Three strictly correlated electrons in a dot of 13 squares

In the continuous plane, the density ρ is constant on unit squares, listed with their lowest corners: A (1,0) 0.15, B (2,0) 0.15, C (2,1) 0.15, D (3,1) 0.1, E (4,1) 0.25, F (0,2) 0.1, G (1,2) 0.25, H (2,2) 0.4, J (3,2) 0.2, K (4,2) 0.45, L (0,3) 0.3, M (1,3) 0.25, P (2,3) 0.25. Pairs at distance d repel with w = 1/d. V is the least mean repulsion of any plan, a joint distribution of the 3 positions with density ρ.

Bounds on V are rounded outwards (lower ones down, upper ones up). Gaps come from the printed numbers.

With ∫rρ = (7.75, 7.2) and ∫r²ρ = 45.60, the mean d² of a pair is at most (45.60 − 111.9/3) = 8.30, which would need a fixed centre of mass. As w is falling and convex in d², V ≥ 1.041.

A plan on cell centres becomes a continuous one, with the same distances, when all particles slide together across their cells. This one gives V ≤ 1.239:
probability | cells | d² | repulsion, rounded
0.1 | AHK | 5, 13, 4 | 0.4472 + 0.2774 + 0.5000 = 1.2246
0.05 | AJM | 8, 9, 5 | 0.3536 + 0.3333 + 0.4472 = 1.1341
0.1 | BGJ | 5, 5, 4 | 0.4472 + 0.4472 + 0.5000 = 1.3944
0.05 | BJM | 5, 10, 5 | 0.4472 + 0.3162 + 0.4472 = 1.2106
0.15 | CKM | 5, 5, 10 | 0.4472 + 0.4472 + 0.3162 = 1.2106
0.1 | DFP | 10, 5, 5 | 0.3162 + 0.4472 + 0.4472 = 1.2106
0.15 | EGP | 10, 8, 2 | 0.3162 + 0.3536 + 0.7071 = 1.3769
0.1 | EHL | 5, 20, 5 | 0.4472 + 0.2236 + 0.4472 = 1.1180
0.2 | HKL | 4, 5, 17 | 0.5000 + 0.4472 + 0.2425 = 1.1897

For a lower bound, take any plan and round each coordinate up or down at random, independently and without bias, to a mesh of spacing h. That adds a variance of h²/6 on average, so if w″ ≤ κ the repulsion rises by at most κh²/6 for each pair and axis, or κh² in all. Lowering 1/d to (3c² − d²)/(2c³) for d < c makes κ = 2/c³. Whatever the plan, each cell's weight goes equally to its corners, giving node occupations m. So for any potential u on the nodes, the rounded plan costs at least the mesh bound, Σmu + min(repulsion − Σu), minimized over all their configurations. For h = 1 and c = 2.6, with an optimal u rounded:
y = 0, x = 1, 2, 3: m = 0.0375, 0.075, 0.0375; u = 0, 0.084, 0.084
y = 1, x = 1, 2, 3, 4, 5: m = 0.0375, 0.1125, 0.1, 0.0875, 0.0625; u = 0.113, 0.248, 0.267, 0.185, 0.047
y = 2, x = 0, 1, 2, 3, 4, 5: m = 0.025, 0.0875, 0.2, 0.2125, 0.25, 0.175; u = 0.065, 0.248, 0.392, 0.399, 0.297, 0.103
y = 3, x = 0, 1, 2, 3, 4, 5: m = 0.1, 0.225, 0.2875, 0.2125, 0.1625, 0.1125; u = 0.075, 0.267, 0.382, 0.402, 0.255, 0.103
y = 4, x = 0, 1, 2, 3: m = 0.075, 0.1375, 0.125, 0.0625; u = 0.011, 0.161, 0.255, 0.232
Rounded down, Σmu is 0.7513 and the minimum is 0.3201, with particles at (3, 1), (1, 3) and (5, 3).

Finer meshes, with upper bounds from sliding plans across cells of side h (the best of which stands for V in gap/V), give
h | nodes | c | mesh bound | κh², rounded up | V ≥ | V ≤ | gap/V | time
1 | 24 | 2.6 | 1.071 | 0.114 | 0.957 | 1.239 | 24% | 0.03 s
1/2 | 73 | 2.3 | 1.132 | 0.042 | 1.090 | 1.189 | 8.4% | 0.1 s
1/3 | 148 | 2.2 | 1.146 | 0.021 | 1.125 | 1.180 | 4.7% | 0.5 s
1/4 | 249 | 2.1 | 1.156 | 0.014 | 1.142 | 1.177 | 3.0% | 3 s
1/6 | 529 | 2.1 | 1.1577 | 0.0060 | 1.1517 | 1.1743 | 1.9% | 19 s

Averages over the finest plan (uncertified):
one electron in | the others' centre | nearest neighbour
A, around (1.5, 0.5) | (2.9, 2.8) | 2.6
B, around (2.5, 0.5) | (2.6, 2.9) | 2.5
C, around (2.5, 1.5) | (3.0, 3.1) | 2.2
D, around (3.5, 1.5) | (1.7, 3.0) | 2.2
E, around (4.5, 1.5) | (1.7, 2.9) | 2.4
F, around (0.5, 2.5) | (3.3, 2.3) | 2.3
G, around (1.5, 2.5) | (3.3, 2.2) | 2.0
H, around (2.5, 2.5) | (2.6, 2.5) | 2.2
J, around (3.5, 2.5) | (1.8, 1.9) | 2.2
K, around (4.5, 2.5) | (1.8, 2.5) | 2.3
L, around (0.5, 3.5) | (3.4, 2.2) | 2.3
M, around (1.5, 3.5) | (3.2, 1.9) | 2.2
P, around (2.5, 3.5) | (2.6, 1.8) | 2.0